An electron in a layer with image forces, an electric field and a Robin wall: local-energy bounds

In effective atomic units, H = −½ d²/dz² − 0.25/z + 0.02z acts in the 1D continuum region 0 < z < 6, with ψ = 0 at z = 0 and ∂ψ/∂z = −0.25ψ at z = 6. The 1/z term is the attraction to an image charge. The electric force is 0.02, towards the left wall. Bound E, the lowest level, from both sides.

Bounds are rounded outwards (lower ones down, upper ones up). Gaps come from the printed numbers.

Put z = 6x and write ψ = f(x). On 0 < x < 1,
  Hf = [−25x f″ − (75 − 216x²)f]/(1800x).
The boundary conditions are f(0) = 0 and f′(1) = −(3/2)f(1). If f > 0 inside, E lies between the extremes of the local energy e = Hf/f (Barta). For e to stay finite, f needs f″(0) = −3f′(0).

Degree 3 allows:
  f = x(18 − 27x + 11x²) = 18x − 27x² + 11x³,
  f′ = 18 − 54x + 33x²,
  f″ = −54 + 66x,
  1800x·Hf = 375x² + 3063x³ − 5832x⁴ + 2376x⁵,
  e = (125 + 1021x − 1944x² + 792x³)/(10800 − 16200x + 6600x²).
Expand both polynomials in x^j(1 − x)^(3 − j):
j | numerator | denominator | ratio
0 | 125 | 10800 | 0.0116
1 | 1396 | 16200 | 0.0862
2 | 473 | 6600 | 0.0717
3 | −6 | 1200 | −0.0050
The denominators are positive, so f has no other zero and e is a weighted mean of the ratios. Rows 3 and 1 prove −0.0050 ≤ E ≤ 0.0862. Subdivision sharpens that to −0.0050 ≤ E ≤ 0.0606, with e least at x = 1.

Degree 7 does better:
  f = x(72 − 108x + 12x² + 85x³ − 78x⁴ + 29x⁵ − 4x⁶) = 72x − 108x² + 12x³ + 85x⁴ − 78x⁵ + 29x⁶ − 4x⁷,
  f′ = 72 − 216x + 36x² + 340x³ − 390x⁴ + 174x⁵ − 28x⁶,
  f″ = −216 + 72x + 1020x² − 1560x³ + 870x⁴ − 168x⁵,
  1800x·Hf = 6300x² − 10848x³ + 9297x⁴ − 13308x⁵ + 20385x⁶ − 16548x⁷ + 6264x⁸ − 864x⁹,
  e = (2100 − 3616x + 3099x² − 4436x³ + 6795x⁴ − 5516x⁵ + 2088x⁶ − 288x⁷)/(43200 − 64800x + 7200x² + 51000x³ − 46800x⁴ + 17400x⁵ − 2400x⁶).
Expand both polynomials in x^j(1 − x)^(7 − j):
j | numerator | denominator | ratio
0 | 2100 | 43200 | 0.04861
1 | 11084 | 237600 | 0.04665
2 | 25503 | 525600 | 0.04852
3 | 30319 | 627000 | 0.04836
4 | 21221 | 445200 | 0.04767
5 | 9103 | 190200 | 0.04786
6 | 2196 | 45600 | 0.04816
7 | 226 | 4800 | 0.04708
Rows 1 and 0, rounded outwards, prove 0.04664 ≤ E ≤ 0.04862. Subdivision sharpens that to 0.04708 ≤ E ≤ 0.04862, with e least at x = 1.

The next level is Δ ≈ 0.250 higher. Polynomials fitted to flatten e about a numerical solution's energy, checked exactly, give:
degree | lower | upper | gap/Δ | seconds
5 | 0.037 | 0.057 | 0.080 | 0.009
7 | 0.04771 | 0.04808 | 0.0015 | 0.01
9 | 0.0478862 | 0.0478920 | 2.3e-5 | 0.02
11 | 0.04788902 | 0.04788918 | 6.4e-7 | 0.02

At E ≈ 0.04789 the eigenfunction's series begins x − 1.5x² + 0.175x³ + 1.11x⁴ − 0.844x⁵, and f/72 begins x − 1.5x² + 0.167x³ + 1.18x⁴ − 1.08x⁵. The printed f of degree 7 has ⟨z⟩ ≈ 3.157, against 3.157 for the eigenfunction (both uncertified). Its bounds are 0.0062 Δ apart, while its mean energy is only 1.1e-7 Δ above E (from unrounded values).

Local-energy bounds on the same level as the outer wall moves:
outer wall's z | lower | upper
4.2 | 0.05684 | 0.05685
5.4 | 0.04849 | 0.04850
6 | 0.04788 | 0.04789
7.8 | 0.04951 | 0.04952
Enlarging the cavity from 6 to 7.8 raises the level, which couldn't happen with ψ = 0 on that wall.